Temple and Lehmann bounds for a charge screened by an exponential cloud in the d wave

In the continuum in three dimensions, H = −½∇² + V(r) in atomic units, with V(r) = −(1/r + 0.05)e^(−0.1r). Bound the lowest level E with ℓ = 2, using N-term polynomials in r times r³ e^(−0.3r) or in r² times r³ e^(−0.0125r²) as reduced radial functions. Errors are relative to the binding energy.

Bounds are rounded outwards (lower ones down, upper ones up). Errors and the gap come from the printed numbers; errors marked "under" are worst cases, rounded up.

Temple's bound, E ≥ ⟨H⟩ − σ²/(ρ − ⟨H⟩) with σ² = ⟨H²⟩ − ⟨H⟩², follows from (H − E)(H − ρ) ≥ 0. It needs a ρ above ⟨H⟩ and no higher than the rest of this sector's spectrum. Bargmann's limit on the number of levels, ∫ r max(−V, 0) dr/2.5 ≈ 6.000, doesn't exclude a second one, but a validated node count does, so ρ = 0. For reference, node counting gives −0.0117410639 < E < −0.0117410638. The tables give the N-term Ritz upper bound, that state's variance and Temple bound, and Lehmann's lower bound. Brackets give errors from the middle of the node count's interval.

For u = r³ e^(−0.3r), Hu/u = 0.9/r − 0.045 − e^(−0.1r)/r − 0.05e^(−0.1r). ⟨1/r⟩ = 0.1, ⟨e^(−0.1r)/r⟩ = 23328/588245 ≈ 0.039656946 and ⟨e^(−0.1r)⟩ = 279936/823543 ≈ 0.33991668, so ⟨H⟩ ≈ −0.01165278. The square is 0.81/r² − 0.081/r + 0.002025 − 1.8e^(−0.1r)/r² + 0.0045e^(−0.1r) + e^(−0.2r)/r² + 0.1e^(−0.2r)/r + 0.0025e^(−0.2r), so ⟨H²⟩ ≈ 0.0097200000 − 0.0081000000 + 0.0020250000 − 0.0099935503 + 0.0015296250 + 0.0028476563 + 0.0017797852 + 0.0003337097 ≈ 0.0001422259 and σ² ≈ 6.4386×10⁻⁶. Temple subtracts (6.4386×10⁻⁶)/0.011653 ≈ 0.0005525.
With u normalized and ru added, the matrices of 1, H and H² are S ≈ [[1, 11.6667], [11.6667, 155.556]], H ≈ [[−0.0116528, −0.134875], [−0.134875, −1.34155]] and G ≈ [[0.000142226, 0.00181357], [0.00181357, 0.0294378]]. From the unrounded entries, Ritz's equation is λ² + 0.0003661033λ − 0.0001315805 ≈ 0. Lehmann's bound, the best Temple bound in the span, is the root below ρ of det(G − ρH − λ(H − ρS)), here λ² − 0.01744131λ − 0.0003508961 ≈ 0.
N | Ritz | its σ² | its Temple bound | Lehmann
1 | −0.011652 (0.76%) | 6.44×10⁻⁶ | −0.01221 (4.0%) | −0.01221 (4.0%)
2 | −0.011655 (0.73%) | 5.66×10⁻⁶ | −0.01215 (3.5%) | −0.01195 (1.8%)
3 | −0.01174040 (0.0057%) | 1.87×10⁻⁸ | −0.01174200 (0.0080%) | −0.01174186 (0.0068%)
4 | −0.01174066 (0.0034%) | 3.76×10⁻⁸ | −0.0117439 (0.024%) | −0.01174166 (0.0051%)
6 | −0.01174106227 (0.000013%) | 8.08×10⁻¹¹ | −0.0117410692 (0.000046%) | −0.0117410660 (0.000018%)
8 | −0.011741063818 (under 7×10⁻⁷%) | 2.05×10⁻¹² | −0.01174106400 (under 2×10⁻⁶%) | −0.01174106394 (under 2×10⁻⁶%)
At N = 8 (70 ms), the Ritz state's innermost 1% of probability carries 69% of σ², and its outermost 1% carries 9%.

For u = r³ e^(−0.0125r²), Hu/u = 0.0875 − 0.0003125r² − e^(−0.1r)/r − 0.05e^(−0.1r). ⟨r²⟩ = 140, ⟨e^(−0.1r)/r⟩ ≈ 0.03484003 and ⟨e^(−0.1r)⟩ ≈ 0.3344811, so ⟨H⟩ ≈ −0.00781409. The square is 0.00765625 − 0.0000546875r² + 0.00000009765625r⁴ − 0.175e^(−0.1r)/r − 0.00875e^(−0.1r) + 0.000625r e^(−0.1r) + 0.00003125r²e^(−0.1r) + e^(−0.2r)/r² + 0.1e^(−0.2r)/r + 0.0025e^(−0.2r), so ⟨H²⟩ ≈ 0.0076563 − 0.0076563 + 0.0024609 − 0.0060970 − 0.0029267 + 0.0021949 + 0.0012439 + 0.0017776 + 0.0013907 + 0.0003053 ≈ 0.0003496 and σ² ≈ 0.0002885. Temple subtracts 0.0002885/0.007814 ≈ 0.03692.
Adding r²u gives S ≈ [[1, 140], [140, 25200]], H ≈ [[−0.00781409, −1.12703], [−1.12703, −39.7916]] and G ≈ [[0.000349555, 0.0369328], [0.0369328, 10.0587]]. From the unrounded entries, Ritz's equation is λ² − 0.0140822λ − 0.000171295 ≈ 0. Lehmann's is λ² − 0.00965406λ − 0.00224346 ≈ 0.
N | Ritz | its σ² | its Temple bound | Lehmann
1 | −0.0078 (34%) | 0.000288 | −0.0448 (282%) | −0.0448 (282%)
2 | −0.0078 (34%) | 0.0002838 | −0.0442 (276%) | −0.0428 (265%)
3 | −0.0105 (11%) | 0.000177 | −0.0274 (133%) | −0.0229 (95%)
4 | −0.0105 (11%) | 0.000178 | −0.0275 (134%) | −0.0228 (94%)
6 | −0.01123 (4.4%) | 0.000128 | −0.0227 (93%) | −0.0185 (58%)
8 | −0.01148 (2.2%) | 0.0000960 | −0.0199 (69%) | −0.0166 (41%)
At N = 8 (1.6 s), the Ritz state's innermost 1% of probability carries 67% of σ², and its outermost 1% carries 2%.

With ρ = 0, the tables give at best −0.01174106394 ≤ E ≤ −0.011741063818, a gap of 1.0×10⁻⁶%.